Young-diagram inequalities for an SU(4) strip with two sites, one triangle and two squares per cell

For each n ∈ ℤ, the sites aₙ and bₙ have four states (colours), P swaps two sites, and

H = Σₙ [P(aₙ, aₙ₊₁) + P(aₙ, bₙ₊₁) + P(bₙ, aₙ₊₂) + P(aₙ, aₙ₊₂)].

Bound the ground-state energy per cell, e, in exact rationals.

Bounds are rounded outwards (lower ones down, upper ones up), but values after ≈ are rounded to the nearest. The gap and percentages come from the printed bounds.

Averaged over n, let x = ⟨P(aₙ, aₙ₊₁)⟩, y = ⟨P(aₙ, bₙ₊₁) + P(bₙ, aₙ₊₂)⟩/2 and z = ⟨P(aₙ, aₙ₊₂)⟩, so that e = x + 2y + z. A block here is two groups of sites, with one coupling inside each and one between them. The sum P(A) of all swaps in a group equals Σ(column − row) over the boxes of its Young diagram, which has at most four rows and is written by row lengths. The swaps across are P(A; B) = P(A ∪ B) − P(A) − P(B), and α⊗β → γ gives the diagrams of A, B and A ∪ B. A block's lowest level, averaged over its images under the lattice's symmetries, is a linear inequality on the means, and a linear program combines these.

Single bonds give x ≥ −1, y ≥ −1 and z ≥ −1, so e ≥ −1 − 2 − 1 = −4. Such blocks of three or four gain nothing in x, y and z alone.

Blocks of five sites:
- P(a₂, b₂, a₃; a₁, a₄) is least for [21]⊗[11] → [2111], at −5 − 0 + 1 = −4, so x + y + z ≥ −2 (the last optimum had −3).
Then e = (x + y + z) + y ≥ −2 − 1 = −3. An optimal point is x = −1/2, y = −1, z = −1/2.

Blocks of six sites:
- P(a₁, b₁, a₂, a₄, b₄; a₃) is least for [221]⊗[1] → [2211], at −5 + 2 = −3, tied with [311]⊗[1] → [3111], so 2x + 2y + z ≥ −3 (was −7/2).
- P(a₁, b₁, a₂, b₄, a₅; a₃) is least for [221]⊗[1] → [2211], at −5 + 2 = −3, tied with [311]⊗[1] → [3111], so x + 2y + 2z ≥ −3 (was −7/2).
Then e = (1/3)(2x + 2y + z) + (1/3)(x + 2y + 2z) + (2/3)y ≥ −1 − 1 − 2/3 = −8/3 ≈ −2.6667. An optimal point is x = −1/3, y = −1, z = −1/3.

Bring in the uncoupled p = ⟨P(aₙ, bₙ₊₂) + P(bₙ, aₙ₊₃)⟩/2, q = ⟨P(aₙ, aₙ₊₃)⟩ and r = ⟨P(aₙ, aₙ₊₄)⟩, which must cancel in the end:
- 3P(a₁, a₄, a₅; a₂, b₂, a₃) + 2P(a₁, a₄, a₅) is least for [111]⊗[3] → [3111], at 3(−3 + 3 − 3) + 2×(−3) = −15, tied with [21]⊗[21] → [2211], so 8x + 6y + 9z + 3p + 5q + 2r ≥ −15.
- 2P(a₁, b₃; a₂) − P(a₁, b₃) is least for [11]⊗[1] → [111], at 2(−3 + 1) − (−1) = −3, tied with [2]⊗[1] → [21], so 2x + 2y − p ≥ −3.
- 3P(a₁, b₃, a₅; a₂) − P(a₁, b₃, a₅) is least for [111]⊗[1] → [1111], at 3(−6 + 3) − (−3) = −6, tied with [21]⊗[1] → [211] and [3]⊗[1] → [31], so 3x + 2y − p + 3q − r ≥ −6.
- 2P(a₁, a₄; b₂) − P(a₁, a₄) is least for [11]⊗[1] → [111], at 2(−3 + 1) − (−1) = −3, tied with [2]⊗[1] → [21], so 4y − q ≥ −3.
Then e = (12/59)(2x + 2y + z) + (19/59)(x + 2y + 2z) + (1/59)(8x + 6y + 9z + 3p + 5q + 2r) + (1/59)(2x + 2y − p) + (2/59)(3x + 2y − p + 3q − r) + (11/59)(4y − q) ≥ −36/59 − 57/59 − 15/59 − 3/59 − 12/59 − 33/59 = −156/59 ≈ −2.6441. An optimal point is x = −21/59, y = −57/59, z = −21/59, p = 21/59, q = −51/59, r = 3/59.

Bring in the uncoupled t = ⟨P(aₙ, bₙ) + P(bₙ, aₙ₊₁)⟩/2, which must cancel in the end:
- 3P(a₁, a₄, a₅; a₂, b₂, a₃) + 3P(a₁, a₄, a₅) + P(a₂, b₂, a₃) is least for [111]⊗[21] → [2211], at 3(−5 + 3 − 0) + 3×(−3) + 0 = −15, tied with [111]⊗[3] → [3111] and [21]⊗[21] → [2211], so 10x + 6y + 9z + 3p + 6q + 3r + 2t ≥ −15.
- 2P(a₁, b₁; a₃) − P(a₁, b₁) is least for [11]⊗[1] → [111], at 2(−3 + 1) − (−1) = −3, tied with [2]⊗[1] → [21], so 2y + 2z − t ≥ −3.
Then e = (19/82)(2x + 2y + z) + (25/82)(x + 2y + 2z) + (1/82)(10x + 6y + 9z + 3p + 6q + 3r + 2t) + (3/82)(3x + 2y − p + 3q − r) + (1/41)(2y + 2z − t) + (15/82)(4y − q) ≥ −57/82 − 75/82 − 15/82 − 9/41 − 3/41 − 45/82 = −108/41 ≈ −2.6341. An optimal point is x = −15/41, y = −39/41, z = −15/41, p = 5/41, q = −33/41, r = 19/41, t = 15/41.

All two-group blocks of up to six among nine consecutive sites (ordered a₁, b₁, a₂, …), with 12 unknowns, give e ≥ −265/101 ≈ −2.6238 from 9 inequalities, a separate certificate that is not printed. The uncoupled p, q, r and t were picked with hindsight, by trying subsets of the means in this program's certificate.

From above, take products of antisymmetrized blocks. A swap is −1 inside one, and between blocks its mean is the chance of equal colours. Periods of 1, 2, 3 and 4 cells were searched.
- Single sites, repeated every three cells: give colour 1 to a₁, b₁, b₃, colour 2 to a₂, b₂ and colour 3 to a₃. Then x = 0, y = 0 and z = 0, so e ≤ 0.
- Pairs, repeated every four cells: antisymmetrize a₁a₂ in colours {1, 2}, b₂a₄ in colours {3, 4} and a₃b₄ in colours {3, 4}; give colour 1 to b₁ and colour 3 to b₃. Then x = (−1 + 2×0 + 1/2)/4 = −1/8, y = (6×0 − 2×1)/8 = −1/4 and z = 0, so e ≤ −5/8 = −0.625.
- Up to four sites, repeated every two cells: antisymmetrize a₁a₂b₂b₃ in a singlet. Then x = (−1 + 1/4)/2 = −3/8, y = (−2×1 + 2×1/4)/4 = −3/8 and z = 1/4, so e ≤ −7/8 = −0.875.

Numerically, weighted clusters of 8 sites certify e ≥ −2.349 (0.7 s), and a matrix-product state of bond dimension 32 certifies e ≤ −1.416 (8 s). The gap between the rational bounds −265/101 (from all two-group blocks) and −7/8 is 1.75, about 72% of the best upper bound's depth below the infinite-temperature energy of 1.

The matrix-product state has x = −0.468, y = −0.394, z = −0.161, p = 0.111, q = 0.224, r = 0.376 and t = 0.404 (uncertified).

With coupling J on the z bonds, e = x + 2y + Jz. Keep to coupled pairs. Other blocks then matter too:
- P(b₁, a₂, a₄, b₄; a₃) is least for [211]⊗[1] → [2111], at −5 + 2 = −3, so x + y ≥ −3/2.

J | optimal x, y, z | e ≥
0 to 1/2 | −1/2, −1, 0 | −5/2
1/2 to 2 | −1/3, −1, −1/3 | −7/3 − (1/3)J
2 to 4 | −1/3, −1/3, −1 | −1 − J